A relativistic kinetic energy with a linear-plus-cubic potential in three dimensions

(a) A particle in three dimensions has H = √(p² + M²) + V with M = 1/2 and V = r³ + r/2 (ħ = c = 1). Enclose its lowest energy E₀.
(b) Enclose its lowest energy E₀ with angular momentum ℓ = 1. The rest is as in (a).
(c) Enclose its lowest energy E₀ with angular momentum ℓ = 2. The rest is as in (a).

Bounds are rounded outwards (lower ones down, upper ones up), and Kato's constant is rounded down. Gaps and percentages come from the rounded numbers as printed.

(a) As e^(−t|p|) preserves positivity, Barta's |p| ≥ (|p|φ)/φ holds for φ > 0. On the Poisson kernel b(b² + r²)^(−2), and on its integral over b, |p| acts as −∂/∂b. By Cauchy–Schwarz, √(p² + M²) ≥ k|p| + M√(1 − k²) for 0 ≤ k ≤ 1.

Kato's inequality has the constant 2/π > 5/8 here, so |p| ≥ (5/8)/r. With k = 12/13 and U = V + (12/13)((5/8)/r),
  r(U − 73/50) = r⁴ + r²/2 − 73r/50 + 15/26 = (r − 3/5)²(r² + 6r/5 + 79/50) + r/250 + 66/8125 ≥ 0
so E₀ ≥ 73/50 + 5/26 = 537/325 > 1.65.

φ = (9/16 + r²)^(−1) gives |p| ≥ (3/2)/(9/16 + r²). With k = 24/25 and U = V + (24/25)((3/2)/(9/16 + r²)),
  (16r² + 9)(U − 61/30) = 16r⁵ + 17r³ − 488r²/15 + 9r/2 + 237/50 = r(r − 2/3)²(16r² + 64r/3 + 115/3) + (1228/135)(r − 7/10)² + 89r/450 + 1909/6750 ≥ 0
so E₀ ≥ 61/30 + 7/50 = 163/75 > 2.17.

φ = (1 + r²)^(−2) gives |p| ≥ (3 − r²)/(1 + r²). With k = 24/25 and U = V + (24/25)((3 − r²)/(1 + r²)),
  (r² + 1)(U − 34/15) = r⁵ + 3r³/2 − 242r²/75 + r/2 + 46/75 = r(r − 4/5)²(r² + 8r/5 + 171/50) + (458/375)(r − 7/10)² + 79r/3750 + 93/6250 ≥ 0
so E₀ ≥ 34/15 + 7/50 = 361/150 > 2.40.

Upper bound. The state ψ = e^(−a²r²/2) has ⟨H⟩ ≤ √(3a²/2 + 1/4) + 4/(√π·a³) + 1/(√π·a), by concavity of the root. That is least near a = 1.62, and a = 5/3 gives E₀ ≤ √159/6 + 108/(125√π) + 3/(5√π) < 2.93.

So 2.40 ≤ E₀ ≤ 2.93, a gap of 23% of the height above M + min V (2.29). Numerically (uncertified) E₀ ≈ 2.785. On the same scale the lower bounds 1.65, 2.17 and 2.40 miss it by 50%, 27% and 17%, and the upper by 6.3%.

(b) Writing ψ = rYf(r), with Y a spherical harmonic, makes f a radial function in 5 dimensions, on which |p| acts as it does there. On the Poisson kernel b(b² + r²)^(−3), and on its integral over b, |p| acts as −∂/∂b.

Kato's inequality has the constant π/2 > 25/16 here, so |p| ≥ (25/16)/r. With k = 24/25 and U = V + (24/25)((25/16)/r),
  r(U − 11/4) = r⁴ + r²/2 − 11r/4 + 3/2 = (r − 4/5)²(r² + 25r/16 + 75/32) + 3r³/80 + 13r²/800 ≥ 0
so E₀ ≥ 11/4 + 7/50 = 289/100 = 2.89.

φ = (1 + r²)^(−2) gives |p| ≥ 4/(1 + r²). With k = 24/25 and U = V + (24/25)(4/(1 + r²)),
  (r² + 1)(U − 2804/875) = r⁵ + 3r³/2 − 2804r²/875 + r/2 + 556/875 = (r − 4/5)²(r³ + 8r²/5 + 731r/224 + 139/140) + 877r³/5600 ≥ 0
so E₀ ≥ 2804/875 + 7/50 = 5853/1750 > 3.34.

φ = (36/25 + r²)^(−3) gives |p| ≥ (6 − 5r²/6)/(36/25 + r²). With k = 24/25 and U = V + (24/25)((6 − 5r²/6)/(36/25 + r²)),
  (25r² + 36)(U − 41/12) = 25r⁵ + 97r³/2 − 1265r²/12 + 18r + 21 = (r − 4/5)²(25r³ + 40r² + 193r/2 + 443/60) + 16(r − 1)² + 4r/75 + 103/375 ≥ 0
so E₀ ≥ 41/12 + 7/50 = 1067/300 > 3.55.

Upper bound. The state f = e^(−a²r²/2) has ⟨H⟩ ≤ √(5a²/2 + 1/4) + 8/(√π·a³) + 4/(3√π·a), by concavity of the root. That is least near a = 1.79, and a = 5/3 gives E₀ ≤ √259/6 + 216/(125√π) + 4/(5√π) < 4.11.

So 3.55 ≤ E₀ ≤ 4.11, a gap of 16% of the height above M + min V (3.45). Numerically (uncertified) E₀ ≈ 3.950. On the same scale the lower bounds 2.89, 3.34 and 3.55 miss it by 31%, 18% and 12%, and the upper by 4.6%.

(c) Writing ψ = r²Yf(r), with Y a spherical harmonic, makes f a radial function in 7 dimensions, on which |p| acts as it does there. On the Poisson kernel b(b² + r²)^(−4), and on its integral over b, |p| acts as −∂/∂b.

Kato's inequality has the constant 8/π > 5/2 here, so |p| ≥ (5/2)/r. With k = 24/25 and U = V + (24/25)((5/2)/r),
  r(U − 23/6) = r⁴ + r²/2 − 23r/6 + 12/5 = (r² − 3/4)² + 2(r − 23/24)² + 1/1440 ≥ 0
so E₀ ≥ 23/6 + 7/50 = 298/75 > 3.97.

φ = (1 + r²)^(−3) gives |p| ≥ 6/(1 + r²). With k = 24/25 and U = V + (24/25)(6/(1 + r²)),
  (r² + 1)(U − 69/16) = r⁵ + 3r³/2 − 69r²/16 + r/2 + 579/400 = r(r − 11/12)²(r² + 11r/6 + 193/48) + (41/27)(r − 19/20)² + 227r/34560 + 52/675 ≥ 0
so E₀ ≥ 69/16 + 7/50 = 1781/400 > 4.45.

φ = (36/25 + r²)^(−4) gives |p| ≥ (42/5 − 5r²/6)/(36/25 + r²). With k = 24/25 and U = V + (24/25)((42/5 − 5r²/6)/(36/25 + r²)),
  (25r² + 36)(U − 71/16) = 25r⁵ + 97r³/2 − 2095r²/16 + 18r + 837/20 = (r − 19/20)²(25r³ + 95r²/2 + 1859r/16 + 919/20) + r² + 2853r/6400 + 3041/8000 ≥ 0
so E₀ ≥ 71/16 + 7/50 = 1831/400 > 4.57.

Upper bound. The state f = e^(−a²r²/2) has ⟨H⟩ ≤ √(7a²/2 + 1/4) + 64/(5√π·a³) + 8/(5√π·a), by concavity of the root. That is least near a = 1.92, and a = 2 gives E₀ ≤ √57/2 + 8/(5√π) + 4/(5√π) = 12/(5√π) + √57/2 < 5.13.

So 4.57 ≤ E₀ ≤ 5.13, a gap of 12% of the height above M + min V (4.49). Numerically (uncertified) E₀ ≈ 4.994. On the same scale the lower bounds 3.97, 4.45 and 4.57 miss it by 23%, 12% and 9.4%, and the upper by 3.0%.